Temple's inequality for a well between two plateaus

A particle on the line has H = −d²/dx² + V with V = −2 tanh³x + 60 tanh²x + (1/4) tanh x (ħ²/2m = 1). E₀ is its lowest energy. Enclose E₀ from the mean and variance of H in simple states, with a proved bound on the next level.

Bounds are rounded outwards (lower ones down, upper ones up), and energy variances are rounded up. Gaps and percentages come from the rounded numbers as printed.

Put t = tanh x ∈ (−1, 1), so that t′ = 1 − t² and V = −2t³ + 60t² + t/4, which tends to 247/4 on the left and 233/4 on the right.

Let E₁ be the bottom of the rest of the spectrum. The Rosen–Morse potential V₀ = 56t² has levels eₙ = 56 − (7 − n)² while 7 − n > 0, and a continuum from 56. Since
  V − V₀ + 1/4 = −2t³ + 4t² + t/4 + 1/4 = t²(4 − 2t) + (1/4)(t + 1) ≥ 0
min–max gives E₁ ≥ 20 − 1/4 = 79/4.

If E₁ ≥ ρ, then (H − E₀)(H − ρ) ≥ 0, so a state of mean energy η < ρ and variance σ² gives Temple's bounds η − σ²/(ρ − η) ≤ E₀ ≤ η. Take ρ = 79/4.

For ψ = φ = (sech x)^(29/4), (H − 29/4)ψ = (−2t³ + 3t²/16 + t/4)φ. Averaging over the normalized φ², (n + 29/2)⟨tⁿ⁺¹⟩ = n⟨tⁿ⁻¹⟩, so ⟨t⟩ = 0, ⟨t²⟩ = 2/31, ⟨t³⟩ = 0, ⟨t⁴⟩ = 12/1085, ⟨t⁵⟩ = 0 and ⟨t⁶⟩ = 8/2821. Then
  (ψ, (H − 29/4)ψ) = ⟨−2t³ + 3t²/16 + t/4⟩ = 3/248
  ‖(H − 29/4)ψ‖² = ⟨4t⁶ − 3t⁵/4 − 247t⁴/256 + 3t³/32 + t²/16⟩ = 32/2821 − 741/69440 + 1/248 = 137/29120
so η = 29/4 + 3/248 = 1801/248 and σ² = 137/29120 − (3/248)² < 0.00456. Thus E₀ ≥ 1801/248 − 0.00456/(79/4 − 1801/248) > 7.26173.

So 7.26173 ≤ E₀ ≤ 7.26210, a gap of 0.0051% of the zero-point energy (7.26). Numerically (uncertified) E₀ ≈ 7.261934. On the same scale the lower bound misses it by 0.0028%, and the upper by 0.0023%. With the numerical E₁ ≈ 20.78 for ρ, this state would give about 7.261759 (uncertified).